Lowest level of a polyomino of 14 squares with free and hard walls

· A · B ·
C D E F G
H I J K ·
L M N · ·

In the union of these 14 unit squares, a particle has the energy ∫|∇ψ|² + ∮αψ², so that ∂ψ/∂n + αψ = 0 on the boundary. Here α = ∞ (hard, ψ = 0) along the bottom of G; and α = 0 (free, or Neumann) on every other wall. Bound the lowest eigenvalue λ, in the continuum. How does λ respond to a change of one wall?

Bounds are rounded outwards (lower ones down, upper ones up). Gaps come from the printed bounds.

Along a straight run of squares, the energy per unit probability is at least the lowest level of an interval with the same length and end coefficients.

direction | runs | length | α at the ends | level ≥
along x | A, B | 1 | 0, 0 | 0
along x | CDEFG | 5 | 0, 0 | 0
along x | HIJK | 4 | 0, 0 | 0
along x | LMN | 3 | 0, 0 | 0
along y | ADIM | 4 | 0, 0 | 0
along y | BFK, CHL, EJN | 3 | 0, 0 | 0
along y | G | 1 | 0, ∞ | 2.4674

No square's two runs are cheaper than A's, so slicing gives only λ ≥ 0.

From above, try a piecewise bilinear ψ with these corner values:

 · 17 17  7  7  ·
18 17 15  8  5  1
18 17 14 10  0  0
18 17 15 11  8  ·
18 17 15 15  ·  ·

Summed over A to N, ∫|∇ψ|² = (16 + 24 + 6 + 40 + 192 + 316 + 94 + 6 + 40 + 102 + 424 + 6 + 24 + 64)/6 = 677/3 and ∫ψ² = (9808 + 1650 + 11028 + 8950 + 5064 + 1336 + 124 + 11028 + 8950 + 5676 + 2092 + 11028 + 9228 + 7084)/36 = 46523/18. So λ ≤ 4062/46523 ≤ 0.08732.

Hersch's method gives each shared edge its own number p, and adds p∫ψ² over that edge to the energy on one side and −p∫ψ² on the other, which changes nothing in total. Each square then separates into intervals with these Robin coefficients at their ends (α at walls), and λ is at least the lowest square's level. The table gives each interval's two coefficients and its ground state, with rounded constants and coordinates measured within the square, and adds up the exact levels, each rounded down.

square | x ends: ground state | y ends: ground state | level ≥
A | (0, 0): 1 | (0.04, 0): cos(0.199(1−y)) | 0.0394
B | (0, 0): 1 | (0.04, 0): cos(0.199(1−y)) | 0.0394
C | (0, 0.04): cos(0.199x) | (0, 0): 1 | 0.0394
D | (−0.04, 0.16): cos(0.330x + 0.12) | (−0.02, −0.04): cosh(0.246y − 0.082) | 0.1091 − 0.0605 = 0.0486
E | (−0.16, 0.31): cos(0.309x + 0.48) | (−0.05, 0): cosh(0.225(1−y)) | 0.0955 − 0.0509 = 0.0446
F | (−0.31, 1.42): sin(0.696(1−x) + 0.46) | (−0.36, −0.04): cosh(0.666(1−y) − 0.060) | 0.4844 − 0.4430 = 0.0414
G | (−1.42, 0): cosh(1.55(1−x)) | (∞, 0): sin(πy/2) | −2.4122 + 2.4674 = 0.0552
H | (0, 0.05): cos(0.222x) | (0, 0): 1 | 0.0491
I | (−0.05, 0.1): cos(0.210x + 0.23) | (−0.02, 0.02): exp(−0.02y) | 0.0442 − 0.0004 = 0.0438
J | (−0.1, 0.25): cos(0.345x + 0.28) | (−0.12, 0.05): cosh(0.279(1−y) + 0.18) | 0.1190 − 0.0779 = 0.0411
K | (−0.25, 0): cosh(0.522(1−x)) | (0, 0.36): cos(0.566y) | −0.2723 + 0.3206 = 0.0483
L | (0, 0.04): cos(0.199x) | (0, 0): 1 | 0.0394
M | (−0.04, 0.07): cos(0.164x + 0.24) | (0, 0.02): cos(0.141y) | 0.0269 + 0.0198 = 0.0467
N | (−0.07, 0): cosh(0.268(1−x)) | (0, 0.12): cos(0.340y) | −0.0717 + 0.1153 = 0.0436

Hence λ ≥ 0.0394, set by A, B, C and L. Subdividing tightens this. Each row below uses the optimal p on its grid for the lower bound, and Rayleigh–Ritz with piecewise biquadratic functions for the upper one. Graded parts grow as 1:3:5:… from both ends.

parts per side | numbers p | functions | lower | upper | gap/upper | time
1 | 18 | 74 | 0.0437 | 0.0722 | 39% | 5 ms
2 equal | 92 | 260 | 0.0500 | 0.0683 | 27% | 10 ms
4 graded | 408 | 968 | 0.0565 | 0.0647 | 13% | 30 ms
8 graded | 1712 | 3728 | 0.0598 | 0.0633 | 5.5% | 0.2 s
16 graded | 7008 | 14624 | 0.0613 | 0.0628 | 2.4% | 0.6 s

With a single wall changed, the same two methods give these enclosures of λ, for six of the 16 walls.

wall | α | lower | upper
right of B | 0 → ∞ | 0.0789 | 0.0807
right of N | 0 → ∞ | 0.1586 | 0.1620
top of A | 0 → ∞ | 0.1252 | 0.1278
left of CHL | 0 → ∞ | 0.2984 | 0.3044
bottom of LMN | 0 → ∞ | 0.2627 | 0.2660
bottom of K | 0 → ∞ | 0.1261 | 0.1302